Temple's inequality for a linear rotor in an axial field

(a) A linear rotor has H = L² + V with V = 2 cos²θ + cos⁴θ, in units of its rotational constant. E₀ is its lowest energy. Enclose E₀ from the mean and variance of H in simple states, with a proved bound on the next level.
(b) As in (a), with V = 2 cos²θ + 6 cos⁴θ.

Bounds are rounded outwards (lower ones down, upper ones up), and energy variances are rounded up. Gaps and percentages come from the rounded numbers as printed.

(a) The ground state has no node, so work among functions of θ alone. Here ∇²ψ = ψ″ + ψ′ cot θ, with weight sin θ. With c = cos θ ∈ [−1, 1], V = c⁴ + 2c².

Let E₁ be the next level in this sector. Without V, level n is n(n + 1). Since
  V = c⁴ + 2c² ≥ 0
min–max gives E₁ ≥ 2.

If E₁ ≥ ρ, then (H − E₀)(H − ρ) ≥ 0, so a state of mean energy η < ρ and variance σ² gives Temple's bounds η − σ²/(ρ − η) ≤ E₀ ≤ η. Take ρ = 2.

For ψ = 1 − 3c²/8, (H − 1)ψ = −3c⁶/8 + c⁴/4 + c²/8 − 1/4. Averaging over the normalized measure, ⟨cⁿ⁺²⟩/⟨cⁿ⟩ = (n + 1)/(n + 3) and odd moments vanish, so ⟨c²⟩ = 1/3, ⟨c⁴⟩ = 1/5, ⟨c⁶⟩ = 1/7, ⟨c⁸⟩ = 1/9, ⟨c¹⁰⟩ = 1/11 and ⟨c¹²⟩ = 1/13. Then
  ‖ψ‖² = ⟨9c⁴/64 − 3c²/4 + 1⟩ = 9/320 − 1/4 + 1 = 249/320
  (ψ, (H − 1)ψ) = ⟨9c⁸/64 − 15c⁶/32 + 13c⁴/64 + 7c²/32 − 1/4⟩ = 1/64 − 15/224 + 13/320 + 7/96 − 1/4 = −631/3360
  ‖(H − 1)ψ‖² = ⟨9c¹²/64 − 3c¹⁰/16 − c⁸/32 + c⁶/4 − 7c⁴/64 − c²/16 + 1/16⟩ = 9/832 − 3/176 − 1/288 + 1/28 − 7/320 − 1/48 + 1/16 = 33013/720720
so η = 1 + (−631/3360)/(249/320) = 3967/5229 and σ² = (33013/720720)/(249/320) − (1262/5229)² < 0.000619. Thus E₀ ≥ 3967/5229 − 0.000619/(2 − 3967/5229) > 0.758155.

So 0.758155 ≤ E₀ ≤ 0.758654, a gap of 0.066% of the zero-point energy. Numerically (uncertified) E₀ ≈ 0.7586230. On the same scale the lower bound misses it by 0.062%, and the upper by 0.0041%. By Eckart's inequality this state has a squared overlap of at least (ρ − η)/(ρ − E₀) ≥ (6491/5229)/(2 − 0.758155) ≥ 0.99959 with the true one.

(b) With c = cos θ ∈ [−1, 1], V = 6c⁴ + 2c².

Without V, level n is n(n + 1). Since
  V = 6c⁴ + 2c² ≥ 0
min–max gives E₁ ≥ 2.

Take ρ = 2.

For ψ = 1 − 2c²/3, (H − 1)ψ = −4c⁶ + 14c⁴/3 − 4c²/3 + 1/3. Averaging over the normalized measure, ⟨cⁿ⁺²⟩/⟨cⁿ⟩ = (n + 1)/(n + 3) and odd moments vanish, so ⟨c²⟩ = 1/3, ⟨c⁴⟩ = 1/5, ⟨c⁶⟩ = 1/7, ⟨c⁸⟩ = 1/9, ⟨c¹⁰⟩ = 1/11 and ⟨c¹²⟩ = 1/13. Then
  ‖ψ‖² = ⟨4c⁴/9 − 4c²/3 + 1⟩ = 4/45 − 4/9 + 1 = 29/45
  (ψ, (H − 1)ψ) = ⟨8c⁸/3 − 64c⁶/9 + 50c⁴/9 − 14c²/9 + 1/3⟩ = 8/27 − 64/63 + 10/9 − 14/27 + 1/3 = 13/63
  ‖(H − 1)ψ‖² = ⟨16c¹² − 112c¹⁰/3 + 292c⁸/9 − 136c⁶/9 + 44c⁴/9 − 8c²/9 + 1/9⟩ = 16/13 − 112/33 + 292/81 − 136/63 + 44/45 − 8/27 + 1/9 = 30661/405405
so η = 1 + (13/63)/(29/45) = 268/203 and σ² = (30661/405405)/(29/45) − (65/203)² < 0.0149. Thus E₀ ≥ 268/203 − 0.0149/(2 − 268/203) > 1.2982.

So 1.2982 ≤ E₀ ≤ 1.3202, a gap of 1.7% of the zero-point energy. Numerically (uncertified) E₀ ≈ 1.31973. On the same scale the lower bound misses it by 1.6%, and the upper by 0.036%. By Eckart's inequality this state has a squared overlap of at least (ρ − η)/(ρ − E₀) ≥ (138/203)/(2 − 1.2982) ≥ 0.968 with the true one.